Bounds on the charge gap of an acyclic C₉H₁₁ radical in the extended Hubbard model

The molecule is C₉H₁₁, with the SMILES [CH2]C(C=C)=CC(=C)C=C. Its nine carbons, numbered in that order, have one π orbital each, and the eight bonds are 1–2–3–4, 5–6–7, 8–9, 2–5 and 6–8. The Hamiltonian is H = −t Σ hᵢⱼ + U Σ nᵢ↑nᵢ↓ + V Σ (nᵢ − 1)(nⱼ − 1), where hᵢⱼ = Σσ (c†ᵢσ cⱼσ + h.c.) hops along a bond. Here t = 1, U = 3 and V = 1 on the bonds, so energies are in units of t.

E(N) is the lowest energy of this finite lattice model with N π electrons and any spin. We bound Δ = E(10) + E(8) − 2E(9), the model's ionization energy less its electron affinity.

Bounds are rounded outwards (lower ones down, upper ones up). Differences and percentages come from the printed numbers.

The Hückel levels are ±2.0743, ±1.6180, ±0.8350, ±0.6180 and 0, so nine free electrons leave an open shell, with one in the orbital at 0. Atom by atom, the frontier orbital is (0.58, 0, 0, 0, −0.58, 0, 0.58, 0, 0) at 0. The interaction alone is least for occupations such as 111111110, 111111111 and 211111111, with 8, 9 and 10 electrons. The graph is bipartite, so particle–hole symmetry gives E(10) = E(8) + 3.

energy | N = 8 | N = 9 | N = 10 | second difference
free electrons | −10.2906 | −10.2906 | −10.2906 | 0.0000
least interaction energy | 0 | 0 | 3 | 3
best determinant found (upper bounds) | −6.754 | −5.951 | −3.754 | 1.394
Lanczos vector (upper bounds) | −7.517 | −6.637 | −4.517 | 1.240

The Lanczos vectors have spins 0, 1/2 and 0. To prove Δ > 0, lower bounds on E(8) and E(10) must add up to more than 2×(−6.637) = −13.274. For each N we minimize ⟨H⟩ over moments for which ⟨A†B⟩ is a positive semidefinite matrix and ⟨A†(Σnᵢ − N)⟩ = 0, averaging over the symmetry (1↔7, 2↔6, 3↔8, 4↔9), and verify the dual solution in interval arithmetic. For N = 9 every multiplet has a member with total Sᶻ = ½, so that is fixed too. Rung 0 draws A and B from 1, cᵢσ, nᵢ, nᵢ↑nᵢ↓, cᵢ↑cᵢ↓ and the spins Sᵢ, and each later rung adds a family, all together with adjoints, spin-rotated images and i ↔ j.

rung | added | most moments | seconds | E(8) ≥ | E(9) ≥ | E(10) ≥ | Δ ≥ | Δ ≤
0 | – | 166 | 0.2 | −10.733 | −10.291 | −7.733 | −5.192 | 8.548
1 | nᵢ↓cᵢ↑ on the 9 atoms | 222 | 0.2 | −9.347 | −8.182 | −6.347 | −2.420 | 4.330
2 | c†c and cc on all 36 pairs (the D, Q and G conditions) | 1456 | 17 | −7.722 | −6.743 | −4.722 | 0.830 | 1.452
3 | Sᶻᵢcⱼ↑ + S⁻ᵢcⱼ↓ on the 8 bonds | 1567 | 20 | −7.715 | −6.737 | −4.715 | 0.844 | 1.440
4 | nᵢcⱼ↑ on the 8 bonds | 1763 | 24 | −7.683 | −6.720 | −4.683 | 0.908 | 1.406
5 | c†ⱼ↓cᵢ↑cᵢ↓ on the 8 bonds | 2035 | 28 | −7.651 | −6.707 | −4.651 | 0.972 | 1.380
6 | Sᶻᵢcₖ↑ + S⁻ᵢcₖ↓ on the 9 pairs i, k two bonds apart | 2460 | 43 | −7.613 | −6.693 | −4.613 | 1.048 | 1.352

Rung 2 is the first to prove Δ > 0. By the last, nine electrons are favoured over both 8 and 10 for every chemical potential between −6.637 + 7.613 = 0.976 and −4.613 + 6.637 = 2.024. Rung 5 shows that the determinants' 1.394 is too high. The last brackets on the three energies are 0.096, 0.056 and 0.096 wide, which makes that on Δ 0.304 wide, or 25% of the trial states' |Δ|.

Rung 6 gives these bounds when it is told less about the sector.

rung 6 with | E(8) ≥ | E(9) ≥ | E(10) ≥ | Δ ≥ | Δ ≤
no condition on Sᶻ | −7.613 | −6.714 | −4.613 | 1.048 | 1.394
only ⟨Σnᵢ⟩ = N | −7.615 | −6.714 | −4.615 | 1.044 | 1.394

These are some of the last rung's uncertified moments, with the symmetry-averaged trial states' in brackets.

moment | N = 8 | N = 9 | N = 10
⟨n₁⟩ | 0.771 (0.753) | 1.000 (1.000) | 1.229 (1.248)
⟨n₂⟩ | 0.947 (0.965) | 1.000 (1.000) | 1.053 (1.035)
⟨n₃⟩ | 0.981 (0.989) | 1.000 (1.000) | 1.019 (1.011)
⟨n₄⟩ | 0.934 (0.949) | 1.000 (1.000) | 1.066 (1.051)
⟨n₅⟩ | 0.734 (0.688) | 1.000 (1.000) | 1.266 (1.312)
Σ⟨nᵢ↑nᵢ↓⟩ | 1.071 (1.128) | 1.324 (1.343) | 2.071 (2.128)

For other values of V rung 6 gives:

V | E(8) | E(9) | E(10) | Δ ≥ | trial Δ | Δ ≤
0 | [−6.536, −6.460] | [−5.613, −5.562] | [−3.536, −3.460] | 1.052 | 1.204 | 1.306
0.375 | [−6.876, −6.798] | [−5.972, −5.923] | [−3.876, −3.798] | 1.094 | 1.250 | 1.348
0.75 | [−7.289, −7.201] | [−6.384, −6.331] | [−4.289, −4.201] | 1.084 | 1.260 | 1.366
1.5 | [−8.430, −8.320] | [−7.434, −7.355] | [−5.430, −5.320] | 0.850 | 1.070 | 1.228
3 | [−14.837, −14.804] | [−12.486, −11.970] | [−11.837, −11.804] | −2.734 | −2.668 | −1.636